Boundary terms in a cluster bound for the Hubbard model on the square lattice with flux π at n = 5/6

Spin-½ electrons move on an infinite two-dimensional lattice with sites A and B in each cell. Each cell's bonds, with the far end's cell offset in brackets, are of two types:
  α: A–B, B–A(1,0), with t = 1
  β: A–A(0,1), with t = 1; B–B(0,1), with t = −1
Each site has four bonds.

  H = −Σ_bonds t T_ij + Σ_sites U d_i,

with T_ij = Σ_σ (c†_iσ c_jσ + h.c.), n_i = n_i↑ + n_i↓ and d_i = n_i↑ n_i↓. Here U = 12. There are n = 5/6 electrons per site, or 5/3 per cell, and e is the ground-state energy per site.

Take the cluster A00 B00 A01 B01 A02 B02, with sites numbered 1 to 6 in that order. Sites are named by position, so B10 is site B of cell (1,0). Which equalities between the means of equivalent operators raise its lower bound on e most, starting from equal weights?

Bounds are rounded outwards (lower ones down, upper ones up). Gaps and percentages come from the printed numbers.

Averaging a ground state over the lattice's symmetries keeps its energy and gives equivalent terms equal means. All sites are equivalent. Symmetries may change signs of c, so within a type a hopping on a bond of opposite t counts with a minus sign. So if a cluster operator h has the same total coefficient, for each type of term, as one cell of H − μ Σ n_i, then 2e − (5/3)μ = ⟨h⟩, which is at least the lowest level λ of h over all sectors of particle number and Sᶻ. Each bound has its own best μ, and a cluster's means refer to a mixture of the lowest states of h with the right density. The cluster has the bonds α 12 34 56, β 13 24 35 46. Equal weights give
  h = −(2/3)(T_12 + T_34 + T_56) − 0.5(T_13 + T_35) + 0.5(T_24 + T_46) + 4(d_1 + d_2 + d_3 + d_4 + d_5 + d_6) − μ[(1/3)(n_1 + n_2 + n_3 + n_4 + n_5 + n_6)],
and e ≥ −1.1701 at μ ≈ 0.98. The largest sector has 400 states. Some of the means that should agree are (uncertified)
  d_1 0.029, d_2 0.029, d_3 0.055, d_4 0.055;
  T_12 0.817, T_34 0.947;
  n_1 0.826, n_2 0.826, n_3 0.848, n_4 0.848.

Upper bounds come from trial states. Uncorrelated sites, filled at random so as to minimize just the on-site terms, have energy 0. A Hartree–Fock state in a tripled cell (local spins up to 0.43, a net spin of 0.05 per site, densities that differ by up to 0.26 on equivalent sites) gives e ≤ −0.5590. Separate strips holding 7/8 of the bonds, in matrix-product states of bond dimension 120, give e ≤ −0.7047. A gap is the distance from a lower bound to −0.7047, relative to the energy 0.7047 gained over the uncorrelated sites.

If operators F and G are equivalent in the lattice, a multiple of F − G may be added to h, and the best one forces ⟨F⟩ = ⟨G⟩. The sign changes can also make a mean vanish. Such operators are left out here, although forcing them to zero may gain more than any of these relations. Below, operators are averaged over the permutations generated by (1 5)(2 6). We write S_i for the spin at i, X_ij = Σ_σ (c†_iσ c_jσ + h.c.) n_i,−σ, Y_ij = Σ_σ (c†_iσ c_jσ + h.c.)(n_i,−σ − n_j,−σ)² and S_ij = ½ c†_i σ c_j + h.c. (σ being the Pauli matrices). For the five types of operator whose means disagree most, among simple ones on up to three orbitals, imposing just the most violated relation gives
  n_3 T_14 + n_2 T_14, with mean 0.161: e ≥ −1.1656;
  T_34 − T_12, with mean 0.130: e ≥ −1.1663;
  Y_34 − Y_12, with mean 0.127: e ≥ −1.1674;
  X_34 − X_12, with mean 0.092: e ≥ −1.1669;
  X_31 + X_24, with mean 0.077: e ≥ −1.1657.
Each step below makes such trials and keeps the best, reoptimizing all coefficients. An arrow is a translation, and ~ another symmetry.
step | F | G | their sites | ⟨F⟩, ⟨G⟩ before | both after | lower bound | its rise as a share of the starting gap
1 | n_3 T_14 | −n_2 T_14 | A01 A00 B01 ~ B00 A00 B01 | −0.034, −0.195 | −0.112 | −1.1656 | 1.0%
2 | −X_42 | X_13 | B01 B00 ~ A00 A01 | 0.271, 0.193 | 0.219 | −1.1627 | 0.6%
3 | n_2 S_3·S_4 | n_3 S_1·S_2 | B00 A01 B01 ~ A01 A00 B00 | −0.126, −0.202 | −0.166 | −1.1563 | 1.4%
4 | −n_4 T_23 | n_1 T_23 | B01 B00 A01 ~ A00 B00 A01 | 0.008, −0.231 | −0.105 | −1.1441 | 2.6%
5 | n_1 T_24 | −n_4 T_13 | A00 B00 B01 ~ B01 A00 A01 | −0.548, −0.697 | −0.613 | −1.1372 | 1.5%
6 | n_3 T_12 | n_1 T_34 | A01 A00 B00 ~ A00 A01 B01 | 0.775, 0.679 | 0.716 | −1.1347 | 0.5%
7 | X_31 | −X_24 | A01 A00 ~ B00 B01 | 0.262, 0.187 | 0.217 | −1.1310 | 0.8%
8 | n_4 T_15 | n_3 T_26 | B01 A00 A02 ~ A01 B00 B02 | 0.366, 0.271 | 0.318 | −1.1306 | 0.1%
9 | n_1 S_3·S_4 | n_4 S_1·S_2 | A00 A01 B01 ~ B01 A00 B00 | −0.147, −0.174 | −0.160 | −1.1277 | 0.6%
10 | −n_2 T_13 | n_3 T_24 | B00 A00 A01 ~ A01 B00 B01 | −0.596, −0.620 | −0.608 | −1.1271 | 0.1%
11 | S_3·S_14 | S_1·S_23 | A01 A00 B01 ~ A00 B00 A01 | −0.189, −0.211 | −0.200 | −1.1264 | 0.2%
12 | −S_4·S_23 | −S_2·S_14 | B01 B00 A01 ~ B00 A00 B01 | −0.188, −0.212 | −0.200 | −1.1255 | 0.2%

At step 3 the largest mismatch, 0.108 between Y_12 and Y_34, would have gained 0.0012, against 0.0064 for the one kept. Steps 1, 2, 3, 4, 5, 6, 7, 8, 9, 10, 11 and 12 bring in operators that h did not contain. Rounded to three decimals, which removes step 8, the final certificate, at μ = 1.517, adds to h
  0.336(n_3 T_14 + n_2 T_14) + 0.301(−X_42 − X_13) + 0.518(n_2 S_3·S_4 − n_3 S_1·S_2) + 0.33(−n_4 T_23 − n_1 T_23) + 0.141(n_1 T_24 + n_4 T_13) + 0.045(n_3 T_12 − n_1 T_34) + 0.292(X_31 + X_24) + 0.502(n_1 S_3·S_4 − n_4 S_1·S_2) + 0.139(−n_2 T_13 − n_3 T_24) + 0.177(S_3·S_14 − S_1·S_23) + 0.159(−S_4·S_23 + S_2·S_14).
With 0, 1, 2, … electrons the lowest levels are about 0.00, −1.48, −2.99, −4.15, −4.779, −4.779, −4.779, −2.78, −0.10, 3.60, 7.33, 12.58, 17.93. The proved minimum gives e ≥ [−4.7794 + 1.517 × 5/3]/2 ≥ −1.1256. A separate certificate, not shown, has less rounded coefficients, and its own minimum over all particle numbers gives −1.1255.

Optimizing the weights of H's terms imposes 8 relations and gives −1.1556. Whole families, with P_ij = c†_i↑ c†_i↓ c_j↓ c_j↑ + h.c. and R_kij = c†_k↑ c†_k↓ (c_i↓ c_j↑ + c_j↓ c_i↑) + h.c., add to that:
family | more relations | lower bound | share of that gap closed
+ n_k T_ij | 19 | −1.1225 | 7.3%
+ S_k·S_ij | 19 | −1.1236 | 7.1%
+ n_k S_i·S_j | 19 | −1.1286 | 6.0%
+ X_ij | 11 | −1.1358 | 4.4%
+ R_kij | 19 | −1.1412 | 3.2%
+ d_k T_ij | 19 | −1.1468 | 2.0%
+ n_k n_i n_j | 7 | −1.1473 | 1.8%
+ n_i n_j | 4 | −1.1483 | 1.6%
+ S_i·S_j | 4 | −1.1489 | 1.5%
+ n_i d_j | 11 | −1.1527 | 0.6%
+ P_ij | 4 | −1.1538 | 0.4%
+ d_k S_i·S_j | 19 | −1.1546 | 0.2%
+ the families on up to two orbitals together | 42 | −1.1280 | 6.1%
The first eight families' largest mismatches at the optimized weights are n_3 T_14 −0.005 against n_1 T_23 −0.211; S_3·S_24 0.079 against S_1·S_24 0.005; n_3 S_1·S_2 −0.168 against n_1 S_3·S_4 −0.201; X_14 0.011 against X_32 −0.028; R_134 0.029 against R_312 0.001; d_3 T_14 −0.022 against d_1 T_23 −0.028; n_1 n_3 n_4 0.459 against n_1 n_2 n_3 0.444; n_3 n_4 0.633 against n_1 n_2 0.618.
The families Y_ij, d_i d_j and T_ij, with eight relations in all, gain next to nothing alone and have no row.

Result: −1.1225 ≤ e ≤ −0.7047, a gap of 59%. The lower bound comes from adding the family n_k T_ij, by a separate certificate that is not shown. The best mean-field energy found, −0.5590, is too high by 0.1457 to 0.5635.